Projected repulsion in Co²⁰⁺ at spin 3/2 or more

In atomic units and in the continuum, seven electrons around a fixed charge 27 have H = Σ (pᵢ²/2 − 27/rᵢ) + Σ 1/rᵢⱼ, with 21 pairs. Bound the lowest energy E with 5 spins up and 2 down.

Final and intermediate bounds are rounded outwards (lower ones down, upper ones up). Gaps come from the printed bounds.

1. Bare shells. Without repulsion, E ≥ −(729/2)·(2 + 5/4) = −9477/8 ≥ −1184.7, and the next bare level is 405/8 higher.

2. One projection. By convexity and Σ rᵢⱼ² ≤ 7Σ rᵢ², the repulsion V is at least 21^(3/2)/√(7Σ rᵢ²). For nuclear charge Z, Z²⟨r²⟩ is 3, 42 and 30 in 1s, 2s and 2p, so the bare ground states have Z²⟨Σ rᵢ²⟩ ≤ 2·3 + 2·42 + 3·30 = 180. By Cauchy–Schwarz, V is at least their projector times a credit of 1/max⟨1/V⟩ (Bazley), which lifts them and leaves the next level in place. The credit is at least 27·21^(3/2)/√(7·180) ≥ 73.19, so E ≥ −9477/8 + min(73.19, 405/8) = −1134.

3. Projections pair by pair. By Cauchy–Schwarz, 1/r₁₂ is at least the inverse of r₁₂'s matrix on the pair states with n ≤ 2, and zero on the rest. In each block of spin, angular momentum and parity, the elements of Zr₁₂ between the configurations named are at most, in magnitude,
¹S (1s², 1s2s, 2s², 2p²): [2.19, 0.64, 0.05, 0.24; 0.64, 6.18, 0.28, 0.84; 0.05, 0.28, 8.47, 1.89; 0.24, 0.84, 1.89, 6.84]
¹Pᵒ (1s2p, 2s2p): [5.11, 0.12; 0.12, 6.73]
¹Dᵉ (2p²): [7.07]
³S (1s2s): [6.27]
³Pᵉ (2p²): [7.22]
³Pᵒ (1s2p, 2s2p): [5.39, 0.57; 0.57, 8.91]
Each matrix is below the diagonal of its row sums, whose largest values are 3.12 for 1s², 7.94 for 1s2s, 5.96 for 1s2p, 10.69 for 2s², 9.48 for 2s2p and 9.81 for 2p². Inverting, each such pair repels by at least Z over that number.

4. Occupation numbers. The pairs repel by at least 8.653 (1s²), 3.400 (1s2s), 4.530 (1s2p), 2.525 (2s²), 2.848 (2s2p) and 2.752 (2p²). Any electron outside n ≤ 2 has at least −81/2 and is given no repulsion. So H is at least a function of the 1s, 2s and 2p occupations, and E is at least its minimum over those that the spins allow. The four lowest of the 48 choices are
1s² 2s² 2p³: −2·(729/2) − 5·(729/8) + 8.653 + 4·3.400 + 6·4.530 + 2.525 + 6·2.848 + 3·2.752 ≥ −1107.4
1s² 2s¹ 2p⁴: −2·(729/2) − 5·(729/8) + 8.653 + 2·3.400 + 8·4.530 + 4·2.848 + 6·2.752 ≥ −1105.1
1s² 2s² 2p² with 1 at n ≥ 3: −2·(729/2) − 4·(729/8) − 81/2 + 8.653 + 4·3.400 + 4·4.530 + 2.525 + 4·2.848 + 2.752 ≥ −1077.0
1s² 2s¹ 2p³ with 1 at n ≥ 3: −2·(729/2) − 4·(729/8) − 81/2 + 8.653 + 2·3.400 + 6·4.530 + 3·2.848 + 3·2.752 ≥ −1074.6
So E ≥ −1107.4.

5. A determinant's repulsion. Fill 1s 2s 2p₁ 2p₀ 2p₋₁ with spin up and 1s 2s with spin down, all hydrogenic with charge ζ. In Slater integrals, ⟨V⟩ is
F⁰(1s,1s) + 6F⁰(1s,2p) + 4F⁰(1s,2s) + 3F⁰(2p,2p) + 6F⁰(2p,2s) + F⁰(2s,2s) − 0.6F²(2p,2p) − 2G⁰(1s,2s) − G¹(1s,2p) − G¹(2p,2s),
or ζ times 5/8 + 6·(59/243) + 4·(17/81) + 3·(93/512) + 6·(83/512) + 77/512 − 0.6·(45/512) − 2·(16/729) − 112/2187 − 45/512 ≤ 4.35354.

6. The upper bound. ⟨H⟩ ≤ (13/8)ζ² − 83.39646ζ, and ζ ≈ 25.66 gives E ≤ −83.39646²/(13/2) ≤ −1069.9.

Result: −1107.4 ≤ E ≤ −1069.9. Relative to the trial energy's rise above step 1, 114.8, the gaps are 55.8% (one projection) and 32.7% (pair projections).

Second case. Projected repulsion in Zr³³⁺ at spin 3/2 or more. Seven electrons around a fixed charge 40 have H = Σ (pᵢ²/2 − 40/rᵢ) + Σ 1/rᵢⱼ, with 21 pairs.

1. Bare shells. Without repulsion, E ≥ −800·(2 + 5/4) = −2600, and the next bare level is 1000/9 higher.

2. One projection. The credit is at least 40·21^(3/2)/√(7·180) ≥ 108.4, so E ≥ −2600 + min(108.4, 1000/9) = −2491.6.

3. Projections pair by pair. As in the last case.

4. Occupation numbers. The pairs repel by at least 12.82 (1s²), 5.037 (1s2s), 6.711 (1s2p), 3.741 (2s²), 4.219 (2s2p) and 4.077 (2p²). Any electron outside n ≤ 2 has at least −800/9 and is given no repulsion. The four lowest of the 48 choices are
1s² 2s² 2p³: −2·800 − 5·200 + 12.82 + 4·5.037 + 6·6.711 + 3.741 + 6·4.219 + 3·4.077 ≥ −2485.5
1s² 2s¹ 2p⁴: −2·800 − 5·200 + 12.82 + 2·5.037 + 8·6.711 + 4·4.219 + 6·4.077 ≥ −2482.1
1s² 2s² 2p² with 1 at n ≥ 3: −2·800 − 4·200 − 800/9 + 12.82 + 4·5.037 + 4·6.711 + 3.741 + 4·4.219 + 4.077 ≥ −2404.4
1s² 2s¹ 2p³ with 1 at n ≥ 3: −2·800 − 4·200 − 800/9 + 12.82 + 2·5.037 + 6·6.711 + 3·4.219 + 3·4.077 ≥ −2400.9
So E ≥ −2485.5.

5. A determinant's repulsion. As in the last case.

6. The upper bound. ⟨H⟩ ≤ (13/8)ζ² − 125.64646ζ, and ζ ≈ 38.66 gives E ≤ −125.64646²/(13/2) ≤ −2428.7.

Result: −2485.5 ≤ E ≤ −2428.7. Relative to the trial energy's rise above step 1, 171.3, the gaps are 36.7% (one projection) and 33.2% (pair projections).

Third case. Projected repulsion in Rh³⁸⁺ at spin 3/2 or more. Seven electrons around a fixed charge 45 have H = Σ (pᵢ²/2 − 45/rᵢ) + Σ 1/rᵢⱼ, with 21 pairs.

1. Bare shells. Without repulsion, E ≥ −(2025/2)·(2 + 5/4) = −26325/8 ≥ −3290.7, and the next bare level is 1125/8 higher.

2. One projection. The credit is at least 45·21^(3/2)/√(7·180) ≥ 121.9, so E ≥ −26325/8 + min(121.9, 1125/8) ≥ −3168.8.

3. Projections pair by pair. As in the last case.

4. Occupation numbers. The pairs repel by at least 14.42 (1s²), 5.667 (1s2s), 7.550 (1s2p), 4.209 (2s²), 4.746 (2s2p) and 4.587 (2p²). Any electron outside n ≤ 2 has at least −225/2 and is given no repulsion. The four lowest of the 48 choices are
1s² 2s² 2p³: −2·(2025/2) − 5·(2025/8) + 14.42 + 4·5.667 + 6·7.550 + 4.209 + 6·4.746 + 3·4.587 ≥ −3161.8
1s² 2s¹ 2p⁴: −2·(2025/2) − 5·(2025/8) + 14.42 + 2·5.667 + 8·7.550 + 4·4.746 + 6·4.587 ≥ −3158.0
1s² 2s² 2p² with 1 at n ≥ 3: −2·(2025/2) − 4·(2025/8) − 225/2 + 14.42 + 4·5.667 + 4·7.550 + 4.209 + 4·4.746 + 4.587 ≥ −3055.0
1s² 2s¹ 2p³ with 1 at n ≥ 3: −2·(2025/2) − 4·(2025/8) − 225/2 + 14.42 + 2·5.667 + 6·7.550 + 3·4.746 + 3·4.587 ≥ −3051.0
So E ≥ −3161.8.

5. A determinant's repulsion. As in the last case.

6. The upper bound. ⟨H⟩ ≤ (13/8)ζ² − 141.89646ζ, and ζ ≈ 43.66 gives E ≤ −141.89646²/(13/2) ≤ −3097.6.

Result: −3161.8 ≤ E ≤ −3097.6. Relative to the trial energy's rise above step 1, 193.1, the gaps are 36.9% (one projection) and 33.2% (pair projections).